Two electrons on a ring with a barrier

Two electrons (ħ = m = 1) move in the continuum on a ring of circumference 8, with −4 ≤ x ≤ 4, in the potential v(x) = χ[−0.25, 0.25], where χ is 1 on its interval and 0 elsewhere. They have the softened Coulomb repulsion w(r) = 2/√(r² + 0.25) along the chord r = (8/π)|sin(πΔx/8)|. E is the lowest singlet without flux. What does a flux Φ of half a quantum do?

Bounds, including those on w and one-electron levels, are rounded outwards (lower ones down, upper ones up). Tabulated gaps come from the printed numbers.

The lowest one-electron levels are:
Φ | orbital | free wavenumber | energy to first order in v | certified at least
0 | 1 | 0 | 0 + 0.063 | 0.037
0 | 2, 3 | ±(1/4)π | 0.308 + 0.063 ± 0.061 | 0.309, 0.420
0 | 4, 5 | ±(1/2)π | 1.234 + 0.063 ± 0.056 | 1.239, 1.355
½ | 1, 2 | ±(1/8)π | 0.077 + 0.063 ± 0.062 | 0.077, 0.168
Dropping w gives E ≥ 2 × 0.037 = 0.074, and w ≥ w(8/π) ≥ 0.770 raises that to 0.844.

A preliminary trial state gives E ≤ 1.15. Bazley's inequality w ≥ P[P(w + c)⁻¹P]⁻¹P − c holds for any projection P and shift c > 0. If P keeps the orbital products with energy under the cutoff 1.15 + c, all others stay at or above 1.15, and a finite matrix gives the bound. For the orbitals (1,1) alone, ⟨w⟩ ≈ 1.571 would become 1/0.5643 − 0.5 ≈ 1.272 at c = 0.5. The cutoff 1.65 keeps nine singlets and gives 1.146. The final trial state's main configurations in the first eight orbitals have these uncertified weights.
orbitals | energy | in that matrix's lowest state | in the final trial state
(1,1) | 2 × 0.037 = 0.074 | 0.6987 | 0.6983
(2,2) | 2 × 0.309 = 0.618 | 0.1814 | 0.1817
(3,3) | 2 × 0.420 = 0.840 | 0.0621 | 0.0622
(1,3) | 0.037 + 0.420 = 0.457 | 0.0573 | 0.0572
(1,5) | 0.037 + 1.355 = 1.392 | 0.0003 | 0.0003
(2,4) | 0.309 + 1.239 = 1.548 | 0.0002 | 0.0002
all others | – | under 0.0005 | 0.0001

Rayleigh–Ritz gives upper bounds, and gaps are relative to w's effect, 1.07.
c | cutoff | states | lower | upper | gap | time
0.5 | 1.65 | 9 | 1.14667 | 1.14705 | 0.036% | 20 ms
3 | 4.15 | 24 | 1.146765 | 1.146826 | 0.0057% | 20 ms
10 | 11.15 | 59 | 1.146784 | 1.146799 | 0.0014% | 30 ms
At the fixed cutoff 4.15, c = 0.15 gives 1.146703, c = 1.5 gives 1.146745, c = 3 gives 1.146765 and c = 3.3 gives only the omitted states' 4.15 − 3.3 = 0.85. Altogether 1.146784 ≤ E ≤ 1.146799. Even without w, the enclosures of the orbital energies would leave a gap of 6.3×10⁻⁶.

The same method encloses the other states.
state | bound without w | main orbitals and weight | lower | upper | minus E
lowest triplet at Φ = 0 | 0.346 | (1,2), 97% | 1.2521910 | 1.2521954 | [0.1053920, 0.1054114]
lowest singlet at Φ = ½ | 0.154 | (1,1), 45% | 1.2437714 | 1.2437798 | [0.0969724, 0.0969958]
lowest triplet at Φ = ½ | 0.245 | (1,2), 97% | 1.1564890 | 1.1564989 | [0.0096900, 0.0097149]
The flux raises the ground state by between 0.0096900 and 0.0097149. The ground state is a singlet at Φ = 0 and a triplet at Φ = ½.

Other repulsions give:
w | ground state at Φ = 0 | at Φ = ½ | shift
0.2/√(r² + 0.25) | singlet [0.22244, 0.22246] | singlet [0.31751, 0.31753] | [0.09505, 0.09509]
0.5/√(r² + 0.25) | singlet [0.41052, 0.41054] | triplet [0.48091, 0.48093] | [0.07037, 0.07041]
1/√(r² + 0.25) | singlet [0.67720, 0.67722] | triplet [0.71009, 0.71011] | [0.03287, 0.03291]
3/√(r² + 0.25) | singlet [1.58875, 1.58877] | triplet [1.59236, 1.59237] | [0.00359, 0.00362]